Moment hierarchy for the transverse-field Ising ferromagnet on the square lattice, h = 4

Spins 1/2 with Pauli matrices X, Y, Z sit on the infinite square lattice. Its 2D cell has one site (A), and A(1,0) is A shifted by (1,0) cells. Each cell's two bonds are equivalent, with J = −1: A–A(1,0), A–A(0,1).
H = Σ J ZᵢZⱼ − h Σ Xᵢ counts each bond once, with h = 4. Bound the ground-state energy per site, e.

Bounds and proved ranges are rounded outwards (lower ends down, upper ends up). Gaps and percentages come from the printed numbers.

Let z be the mean of ⟨ZZ⟩ over the bonds and x that of ⟨X⟩ over the sites. Then e = −2z − 4x. A site's X term anticommutes with its half of its bonds, of norm 2. Their squares add, so e ≥ −√(4² + 2²) ≥ −4.4722.

Any state bounds e from above. These repeat a unit along the given cell vectors, perhaps with commuting or disjoint gates on top, so that interval arithmetic can evaluate them on the infinite lattice.
optimized unit | repeated by | e ≤
one unentangled spin | (1,0) (0,1) | −4 + 10⁻⁶
one spin with 2 commuting gates exp(−iθSᶻSᶻ), one a bond, in local axes | (1,0) (0,1) | −4.1204
one 16-site cluster | (4,0) (1,4) | −4.0981
one 16-site cluster joined by three 4-site gates | (4,0) (0,4) | −4.1296

The matrix ⟨P†Q⟩ over any list of operators is positive semidefinite in every state. A ground state averaged over symmetries keeps its energy, so entries can be equated under translations and 8 point operations, and many vanish or coincide by spin symmetries and time reversal. Optimizing over the remaining entries, or moments, is a semidefinite program, whose dual certificate is verified in interval arithmetic. The list is centred on A, with 1 included, and reach is the sum of an operator's sites' distances from the centre, in bonds. For example, with A, A(1,0), A(−1,0), A(0,1) as sites 0 to 3, the matrix's real part includes
P \ Q | Z₀ | Z₁ | Z₂ | Z₃ | iY₀
Z₀ | 1 | z | z | z | x
Z₁ | z | 1 | ⟨Z₁Z₂⟩ | ⟨Z₁Z₃⟩ | 0
Z₂ | z | ⟨Z₁Z₂⟩ | 1 | ⟨Z₁Z₃⟩ | 0
Z₃ | z | ⟨Z₁Z₃⟩ | ⟨Z₁Z₃⟩ | 1 | 0
iY₀ | x | 0 | 0 | 0 | 1

rung | operators added (how many) | moments | e ≥ | relative gap to −4.1296 | uncertified z, x | seconds
1 | X, Y, Z to reach 1 (15); H's own bond strings to reach 1 (4) | 12 | −4.2038 | 1.8% | 0.26, 0.92 | <0.1
2 | X, Y, Z to reach 3 (75); H's own bond strings to reach 5 (36) | 92 | −4.1402 | 0.26% | 0.17, 0.95 | <0.1
3 | other Pauli strings on bonds to reach 3 (128) | 333 | −4.1355 | 0.14% | 0.15, 0.96 | 0.2
4 | products of spins two steps apart to reach 2 (126) | 762 | −4.1352 | 0.14% | 0.15, 0.96 | 0.7
5 | three-spin products to reach 2 (162) | 1161 | −4.1352 | 0.14% | 0.15, 0.96 | 2
6 | X, Y, Z to reach 8 (435); H's own bond strings to reach 11 (144) | 5153 | −4.1340 | 0.11% | 0.15, 0.96 | 38
Three-spin products live on connected triples.

Starting from rung 5's −4.1352, each group of operators is either dropped or extended by one shell, and the extensions' gains were used to choose rung 6:
operators | e ≥ if dropped | next reach (how many) | moments | e ≥ if extended
X, Y, Z | −4.1405 | 4 (123) | 1587 | −4.1343
H's own bond strings | −4.1352 | 7 (64) | 1421 | −4.1352
other Pauli strings on bonds | −4.1354 | 5 (288) | 2227 | −4.1351
products of spins two steps apart | −4.1352 | 4 (414) | 2858 | −4.1351
three-spin products | −4.1352 | 3 (486) | 1706 | −4.1351
Dropping X, Y, Z costs most, 0.0053 or 95% of that rung's gap. Of the extensions that were run, that of X, Y, Z gains most, 0.0009 or 16% of that rung's gap.

Rung 6 raises the −4.4722 found by hand to −4.1340, with a separate certificate that isn't printed. So −4.1340 ≤ e ≤ −4.1296, which is 0.1296 to 0.1340 below the unentangled state's −4. Quantum Monte Carlo on 900 sites at temperature 1/10 gives an uncertified −4.1350 ± 0.0008, which is 0.001 below the lower bound, but within twice its error of it. Minimizing and maximizing a mean under rung 5 and e ≤ −4.1296 bounds it too.
symmetry-averaged mean | rung 6, uncertified | best trial state | proved range
z | 0.145 | 0.135 | 0.115 to 0.190
x | 0.961 | 0.965 | 0.937 to 0.975
ZZ on A–A(1,1) (2 steps) | 0.059 | not run | 0.028 to 0.113
ZZ on A–A(2,0) (2 steps) | 0.036 | not run | 0.006 to 0.094
ZZ on A–A(2,1) (3 steps) | 0.022 | not run | −0.004 to 0.083
ZZ on A–A(3,0) (3 steps) | 0.011 | not run | −0.027 to 0.083
ZZ on A–A(2,2) (4 steps) | 0.011 | not run | not run

At other values of h, rung 5 and a state with commuting gates, its repeating unit and angles chosen afresh for each row, give these bounds, beside the rung's uncertified means:
h | e ≥ | e ≤ | relative gap | z | x | ZZ on A–A(1,1)
1 | −2.1258 | −2.1256 | 0.0094% | 0.94 | 0.25 | 0.94
2 | −2.5156 | −2.5104 | 0.21% | 0.72 | 0.53 | 0.71
3 | −3.2102 | −3.1802 | 0.94% | 0.33 | 0.85 | 0.26
5 | −5.1045 | −5.0976 | 0.14% | 0.11 | 0.98 | 0.04
6 | −6.0858 | −6.0819 | 0.064% | 0.09 | 0.98 | 0.02
8 | −8.0635 | −8.0619 | 0.020% | 0.06 | 0.99 | 0.01